Quantum free energy of scalar vibrations on the stacked Shastry–Sutherland lattice at T = 1/2

The infinite stacked Shastry–Sutherland lattice has sites A, B, C and D in each cell (r₁,r₂,r₃). The bonds are A–A(0,0,1), A–B, A–B(1,0,0), A–C, A–C(0,−1,0), A–D(1,−1,0), B–B(0,0,1), B–C, B–D, B–D(0,−1,0), C–C(0,0,1), C–D, C–D(1,0,0), D–D(0,0,1) and their translates, where a bare letter means cell 0. Each site has one displacement u, with mass 2 on A and 1 on B, C, D. Bonds have energy ½κ(u − u′)², with κ = 1 on every bond. With ħ and Boltzmann's constant 1, bound W, the excess of the quantum over the classical free energy per mode.

Bounds are rounded outwards (lower ones down, upper ones up), and the gaps between them come from the printed numbers.

W is the mean of g = T ln(sinh y/y), y = √x, over the eigenvalues x = ω² of D, the matrix of force constants with each row divided by the mass of its site. As a sum of T ln(1 + x/ν²) over Matsubara frequencies ν, g(x) has derivatives of alternating sign. The absolute entries of D map the site weights (2, 6, 6, 7) to (49/2, 78, 78, 89), at most 13 times as much, so x ≤ 13.

Site A has two springs to mass 2 and five springs to mass 1, so Dᵢᵢ = 7/2 and (D²)ᵢᵢ = (7/2)² + 2×1/4 + 5×1/2 = 61/4.
Each of the two sites B and C has two springs to mass 2 and five springs to mass 1, so Dᵢᵢ = 7 and (D²)ᵢᵢ = 7² + 2×1/2 + 5×1 = 55.
Site D has one spring to mass 2 and six springs to mass 1, so Dᵢᵢ = 7 and (D²)ᵢᵢ = 7² + 1/2 + 6×1 = 111/2.

For k = 0, 1, …, the moments mₖ = ⟨xᵏ⟩ begin 1, 49/8, 723/16, 11815/32, 205875/64, 3750639/128, 70627701/256, 1364610961/512. The means of (13 − x)xᵏ begin 55/8, 551/16, 6983/32, 101315/64, 1602111/128, 26888913/256.

A Gauss, Radau or Lobatto rule replaces the spectrum by a few weighted nodes with the same moments up to order K, fixing none, one or both ends of x's range as nodes. The others are the roots of a polynomial that is orthogonal under the weight which vanishes at those ends. The rule integrates a Hermite interpolant of g, whose remainder has one sign, so rules with a node at 0 give lower bounds and the others upper bounds.
K = 1: Lobatto gives (55/104) g(0) + (49/104) g(13), so W ≥ 0.383.
   Gauss gives g(49/8), so W ≤ 0.435.
K = 2: Radau gives (491/2892) g(0) + 0.8302 g(723/98), so W ≥ 0.4231.
   Radau gives 0.8604 g(551/110) + (491/3516) g(13) ≈ 0.3131 + 0.1138, so W ≤ 0.4269.
K = 3: Lobatto gives 0.1108 g(0) + 0.8156038 g(6.336661) + 0.07359966 g(13) ≈ 0 + 0.3647457 + 0.0599539, so W ≥ 0.42469.
   Gauss, from the roots of 982x² − 11833x + 28103, gives 0.481951 g(3.25333) + 0.518049 g(8.79657) ≈ 0.118853 + 0.306404, so W ≤ 0.42526.
K = 4: Radau, from the roots of 56206x² − 772815x + 2313350, gives 0.05173 g(0) + 0.5539094 g(4.404001) + 0.3943618 g(9.345688) ≈ 0 + 0.1797476 + 0.2453430, so W ≥ 0.425090.
   Radau, from the roots of 80464x² − 862346x + 1765569, gives 0.38063817 g(2.756264) + 0.59055068 g(7.960901) + 0.028811153 g(13) ≈ 0.0805634 + 0.3211238 + 0.0234694, so W ≤ 0.425157.
K = 5: Lobatto, from the roots of x² − 12.409634x + 32.666944, gives 0.036375 g(0) + 0.466383 g(3.78970) + 0.480951 g(8.61994) + 0.0162906 g(13) ≈ 0 + 0.132182 + 0.279665 + 0.013270, so W ≥ 0.425117.
   Gauss, from the roots of 136762x³ − 2482813x² + 12887502x − 17238932, gives 0.238540 g(2.06711) + 0.508522 g(6.11486) + 0.252938 g(9.97229) ≈ 0.038582 + 0.220489 + 0.166058, so W ≤ 0.425129.

Gaps are relative to the last row's midpoint, W ≈ 0.425.
K | W ≥ | W ≤ | gap/W
6 | 0.4251245 | 0.4251262 | 0.00040%
7 | 0.42512511 | 0.42512540 | 6.8×10⁻⁵%
These rules and 16 exact moments took 0.2 s. The Wigner–Kirkwood series begins 49/96 − 241/1920 + 2363/36288 − 305/7168 ≈ 0.4075. Over a range of T, K = 7 gives:
T | W ≥ | W ≤
2 | 0.125704 | 0.125705
1 | 0.241271 | 0.241272
1/2 | 0.425125 | 0.425126
1/4 | 0.643220 | 0.643265
1/8 | 0.83407 | 0.83457

Doubling the mass of every B changes the moments to 1, 21/4, 277/8, 4185/16, 68845/32, …, and K = 7 then gives 0.37047493 ≤ W′ ≤ 0.37047521. The reduced isotopic partition-function ratio r per B has ln r = 4(W − W′)/T, so 0.4371992 ≤ ln r ≤ 0.4372038, where Bigeleisen and Mayer's first-order formula gives 0.583.